A moment hierarchy for spins 1 and 5/2 on a triangle between two hexagons

Sites 1…12 have spin s = 5/2; sites 13, 14, 15 have spin s = 1. H = Σ J Sᵢ·Sⱼ over 24 bonds:
J = 1 on the path 1–2–…–6, the path 7–8–…–12, 1–3, 1–5, 1–6, 2–13, 3–5, 4–14, 6–15, 7–9, 7–11, 7–12, 8–13, 9–11, 10–14, 12–15
It has 5.9×10¹⁰ states and 12 site symmetries. Enclose its ground-state energy E₀.

Bounds are rounded outwards (lower ones down, upper ones up). Gaps and percentages come from the printed bounds.

Luttinger–Tisza. As a matrix, J + diag(μ) ⪰ 0 for μ = 2 on {1,3,5,7,9,11}, 1.48 on {2,4,6,8,10,12} and 4.18 on {13,14,15}. Then H + ½Σ μSᵢ² is a sum of squares, and E₀ ≥ −½Σ μ s(s+1) = −½(6×2×8.75 + 6×1.48×8.75 + 3×4.18×2) ≥ −103.890. With s² instead, unentangled states have ⟨H⟩ ≥ −71.520.

Or split H into solvable pieces and their symmetry images, and add up the minima. S(A) sums the spins on the sites A:
  0.5 S(1,2,3)² ≥ 0.5×(1/2)×(3/2) = 0.375; likewise S(1,5,6)², S(3,4,5)², S(7,8,9)², S(7,11,12)² and S(9,10,11)²
  S₁₃·S(2,8) ≥ −1×(5 + 1) = −6; likewise S₁₄·S(4,10) and S₁₅·S(6,12)
Subtract the squares' s(s+1) terms, 9×8.75 = 78.75. So E₀ ≥ 6×0.375 − 3×6 − 78.75 = −94.5. Luttinger–Tisza's optimum would make S₁₃·S(2,8) ≈ −8.4, below its minimum.

From above, couple spins of sizes a and b to c (a ⊗ b → c), step by step. In a coupled state Sᵢ acts as gᵢS(A) (projection theorem), with g = 1 at first. Joining A to B adds the energy K times the product S(A)·S(B), where K = Σ J gᵢgⱼ over the bonds between them:
  Align S(1,7) to 5: g = 1/2.
  Align S(2,8) to 5: g = 1/2.
  Align S(3,9) to 5: g = 1/2.
  Align S(4,10) to 5: g = 1/2.
  Align S(5,11) to 5: g = 1/2.
  Align S(6,12) to 5: g = 1/2.
  S(4,10) with S₁₄, 5 ⊗ 1 → 4: product (20 − 30 − 2)/2 = −6, K = 2×1×(1/2) = 1, energy −6; g scales by (30 − 6)/20 = 6/5 and −1/5.
  S(2,8) with S₁₃, 5 ⊗ 1 → 4: product (20 − 30 − 2)/2 = −6, K = 2×1×(1/2) = 1, energy −6; g scales by (30 − 6)/20 = 6/5 and −1/5.
  S(6,12) with S₁₅, 5 ⊗ 1 → 4: product (20 − 30 − 2)/2 = −6, K = 2×1×(1/2) = 1, energy −6; g scales by (30 − 6)/20 = 6/5 and −1/5.
  S(3,9) with S(6,12,15), 5 ⊗ 4 → 9: product (90 − 30 − 20)/2 = 20, K = 0, energy 0; g scales by (30 + 20)/90 = 5/9 and 4/9.
  S(1,7) with S(4,10,14), 5 ⊗ 4 → 9: product (90 − 30 − 20)/2 = 20, K = 0, energy 0; g scales by (30 + 20)/90 = 5/9 and 4/9.
  S(2,8,13) with S(5,11), 4 ⊗ 5 → 9: product (90 − 20 − 30)/2 = 20, K = 0, energy 0; g scales by (20 + 20)/90 = 4/9 and 5/9.
  S(1,4,7,10,14) with S(3,6,9,12,15), 9 ⊗ 9 → 9: product (90 − 90 − 90)/2 = −45, K = 2×1×(5/18)×(5/18) + 4×1×(4/15)×(5/18) = 73/162, energy −365/18; g scales by 1/2 and 1/2.
  S(1,3,4,6,7,9,10,12,14,15) with S(2,5,8,11,13), 9 ⊗ 9 → 0: product (0 − 90 − 90)/2 = −90, K = 4×1×(5/36)×(4/15) + 4×1×(5/36)×(5/18) + 4×1×(2/15)×(5/18) = 73/162, energy −365/9.
So E₀ ≤ −3×6 − 365/18 − 365/9 = −473/6, with S = 0.

Matrix-product states of spin 0 keeping 10, 30, 100 and 300 multiplets (14 s) certify E₀ ≤ −81.827, −84.011, −84.328 and −84.337. From below, minimize ⟨H⟩ over moments that obey ⟨O†O⟩ ≥ 0 for O in a growing span of operators, and two commutator conditions that any ground state meets. Quadratics are Sᵢ·Sⱼ, Sᵢ×Sⱼ and the symmetric traceless tensors SᵢᵃSⱼᵇ (also with i = j). Gaps are relative to the best trial energy, −84.337:
  the identity and the 15 spins, which is Luttinger–Tisza with the best μ (15 moments, <0.1 s): E₀ ≥ −103.850, gap 23%
  + quadratics on the 24 bonds (133 moments, 0.1 s): E₀ ≥ −87.771, gap 4.1%
  + quadratics on 51 pairs within distance 2 (350 moments, 0.3 s): E₀ ≥ −86.889, gap 3.0%
  + quadratics on all 105 pairs (547 moments, 0.8 s): E₀ ≥ −86.437, gap 2.5%
  + ⟨[H, Sᵢ·Sⱼ×Sₖ]⟩ = 0 (547 moments, 0.7 s): E₀ ≥ −86.335, gap 2.4%
  + ⟨[O†, [H, O]]⟩ ≥ 0 (547 moments, 3 s): E₀ ≥ −86.076, gap 2.1%
  + Sᵢ(Sⱼ·Sₖ) and Sᵢ·Sⱼ×Sₖ on connected sites (1753 moments, 6 s): E₀ ≥ −84.914, gap 0.68%
So −5.6610 ≤ E₀/15 ≤ −5.6224. Entanglement gains at least −71.52 + 84.337 = 12.817, and the enclosure's width, 0.577, is 4.5% of that.

The quadratics gain 17.413 in reaching −86.437. That bound falls to −88.352 (11% of the gain lost) without Sᵢ·Sⱼ, falls to −98.043 (67% of the gain lost) without Sᵢ×Sⱼ and falls to −86.463 (under 1% of the gain lost) without the tensors.

Uncertified mean ⟨Sᵢ·Sⱼ⟩ in the last relaxation (trial state in brackets), for 66 of the 105 pairs:
  distance 1: −4.20 (−3.97) on 12 pairs like 1–2, −2.90 (−3.27) on 6 pairs like 1–3, −2.86 (−2.85) on 6 pairs like 2–13
  distance 2: 4.62 (5.50) on 6 pairs like 1–4, 1.24 (1.15) on 12 pairs like 1–13, −1.36 (−2.53) on 6 pairs like 2–4, 5.08 (5.04) on 3 pairs like 2–8
  distance 3: −2.61 (−2.43) on 12 pairs like 1–8
  distance 4: 4.43 (4.35) on 3 pairs like 1–7
The pieces' gap of 12% arises as the trial state's unrounded correlations give 0.5 S(1,2,3)² ≈ 1.9 against 0.375 and S₁₃·S(2,8) ≈ −5.69 against −6.

With ⟨H⟩ at most the trial energy, quadratics and commutators certify that in any ground state ⟨Sᵢ·Sⱼ⟩, averaged over the 6 pairs like 1–3, is in [−3.65, −0.77], out of [−8.75, 6.25]. Likewise S(S+1) ≤ 23.5, so the total spin is at most 4.